Particular solutions in a convex quadrilateral

The vertices are A(0, 0), B(1, 0), C(6, 1) and D(2, 4), anticlockwise. Enclose the lowest eigenvalues of the continuum −∇² with hard walls.

Bounds are rounded outwards (lower ones down, upper ones up), and the relative error ε is rounded up.

In polar coordinates about a corner, with θ = 0 on the next side and continuous across the polygon, write [ν] = J_ν(1.43r) sin νθ. If ν is a multiple of 180°/angle, this vanishes on both adjacent sides. The sum u of the terms below solves −∇²u = 1.43²u exactly, and is fitted to be small on the walls. Every fit starts from an accurate finite-element estimate of the level.

corner | angle | terms | r, θ at (2.6, 1.8) | value there
A | 63.43° | −0.03[2.838] − 0.01[5.675] | 3.162, 34.7° | −0.01191
B | 168.69° | 0.45[1.067] + 1.26[2.134] + 1.47[3.201] − 0.84[4.268] + 0.28[5.335] + 0.91[6.402] | 2.408, 37.1° | 1.01585
C | 48.18° | −0.03[3.736] | 3.493, 23.6° | −0.01222
D | 79.70° | 0.01[2.259] | 2.280, 41.8° | 0.00468

side | u at its midpoint, corner by corner | proved bound on its size along the side
AB | 0.00035 − 0.00044 = −0.00009 | 0.00100
BC | −0.0050 + 0.0001 = −0.0049 | 0.0053
CD | 0.005 − 0.0002 ≈ 0.005 | 0.021
DA | 0.0052 + 0.0002 = 0.0054 | 0.014

On the disc of radius 1.4 about (2.6, 1.8), the angular mean of u is 0.996 J₀(1.43r), whose square integrates to 0.996²π×1.4²(J₀² + J₁²), with J₀ = 0.223 and J₁ = 0.577 at the rim. So ‖u‖ ≥ 1.52. Then ε = (wall maximum)√area/‖u‖ ≤ 0.021√11.5/1.52 ≤ 0.047, and Moler–Payne puts a level between 1.43²/(1 ± ε), in [1.95, 2.15]. It is λ₁, since finite elements prove λ₂ ≥ 4.25. Longer sums, with the wavenumber refitted, give:

terms | relative error ε | lower | upper | time
16 | 0.0096 | 2.016 | 2.056 | 0.1 s
24 | 0.00074 | 2.0348 | 2.0379 | 0.2 s
32 | 3.4×10⁻⁵ | 2.03628 | 2.03643 | 0.2 s
40 | 7.4×10⁻⁶ | 2.036338 | 2.036370 | 0.3 s
48 | 2.2×10⁻⁶ | 2.0363495 | 2.0363585 | 0.3 s

With one corner left out and all 32 terms placed at the others, ε is 0.0034 without B (ν = 1.067), 0.00029 without A (ν = 2.838), 0.00027 without D (ν = 2.259) and 0.00020 without C (ν = 3.736).

Higher levels are enclosed in the same way, and numbered by finite-element bounds on their neighbours.

level | the one before ≤ | the next ≥ | ε, 48 terms | enclosure
2 | 2.04 | 5.13 | 7.2×10⁻⁶ | 4.284914 to 4.284977
3 | 4.29 | 7.22 | 2.8×10⁻⁶ | 5.181241 to 5.181271
4 | 5.19 | 8.40 | 1.2×10⁻⁵ | 7.31403 to 7.31422